A one-dimensional atom ABC with contact forces

The real line holds one particle A of mass 5 and charge −1, one particle B of mass 2 and charge −1 and a fixed centre C of charge 4. H = Σpᵢ²/2mᵢ + Σgᵢⱼδ(xᵢ − xⱼ) over three pairs (ħ = 1), with the charges' products g(AB) = 1, g(AC) = −4 and g(BC) = −4. Is ABC stable, and where is the bottom E of its spectrum?

Decimal bounds, including those on the margin of stability, are rounded outwards (lower ones down, upper ones up). Percentages come from the printed bounds.

A pair of reduced mass μ has the cusp exp(−κ|x|), with κ = −μg: κ(AB) = −1 × 10/7 = −10/7, κ(AC) = 4 × 5 = 20 and κ(BC) = 4 × 2 = 8. So AC is bound at −½ × 20 × 4 = −40 and BC is bound at −½ × 8 × 4 = −16.

Share each particle's kinetic energy equally among its attractive pairs (one for A, one for B), which then have reduced masses μ(AC) = 5 and μ(BC) = 2. Dropping the AB repulsion leaves E ≥ −Σμg²/2 = −56.

Barta: E is at least the least Hψ/ψ of any positive ψ. The product ψ of the three cusps cancels every δ, and decays in each gap at the rate a = Σκ of the pairs spanning it. With vᵢ = −∂ᵢ ln ψ/mᵢ, the three orderings up to reflection have
ordering | a | v | Hψ/ψ = −Σ½mv² | probability
ABC | 130/7, 28 | −26/7, −33/7, 0 | −1690/49 − 1089/49 = −397/7 | 23/186
ACB | 130/7, 46/7 | −26/7, 0, 23/7 | −1690/49 − 529/49 = −317/7 | 49/93
BAC | 46/7, 28 | −23/7, −30/7, 0 | −529/49 − 2250/49 = −397/7 | 65/186
The least value, in ABC and BAC, proves E ≥ −397/7 ≥ −56.7143. The probabilities go as 1/Πa, and averaging gives E ≤ −33001/651 ≤ −50.6927.

The v need not be a gradient. Squaring ∂ᵢ + mᵢvᵢ proves E ≥ −max Σ½mv² whenever the separation speeds of two neighbours, before and after their exchange, add up to at least −2g: −2 for AB, 8 for AC and 8 for BC. The centre C keeps v = 0. The optimum rounds to this, with v reversed and negated in mirror images.
ordering | v | Σ½mv²
ABC | −3.49, −4.52, 0 | 50.88065
ACB | −3.94, 0, 3.48 | 50.9194
BAC | −3.09, −4.06, 0 | 50.7571
In ACB, for instance, AC has 3.94 + 4.06 = 8 with CAB and CB has 3.48 + 4.52 = 8 with ABC. Hence E ≥ −50.9194.

For an upper bound, let the rate in a gap depend freely on the two groups that it separates: a = 19 for A–BC, 6.7 for B–AC and 27.5 for C–AB.
ordering | probability, rounded to sum to 1 | v | Σ½mv² | contacts Σga
ABC | 0.1259 | −3.8, −4.25, 0 | 54.16 | 19 − 110 = −91
ACB | 0.5169 | −3.8, 0, 3.35 | 47.32 | −76 − 26.8 = −102.8
BAC | 0.3572 | −3.35, −4.16, 0 | 54.49 | 6.7 − 110 = −103.3
The unrounded entries give E ≤ −50.7499, and sums of 3, 8 and 24 such functions give −50.7656, −50.7892 and −50.7951 (0.39 s).

Against E ≤ −50.7951, relative gaps are 10% for shared kinetic energy, 12% for Barta and 0.12% for the unrounded v, whose bound is −50.8542 (7 ms). Dropping the AB repulsion lowers that to −56.000. Uncertified, the optimum's multipliers (and the trial state) give probability 0.499 (0.509) to ACB, 0.370 (0.364) to BAC and 0.131 (0.127) to ABC, while ⟨δ⟩ is 4.58 (4.70) for AB, 19.62 (19.63) for AC and 6.95 (6.94) for BC.

Thresholds are −40 for B + AC, −16 for A + BC and 0 for C + AB. So ABC is stable, by at least 10.7951 and at most 10.8542, against B + AC.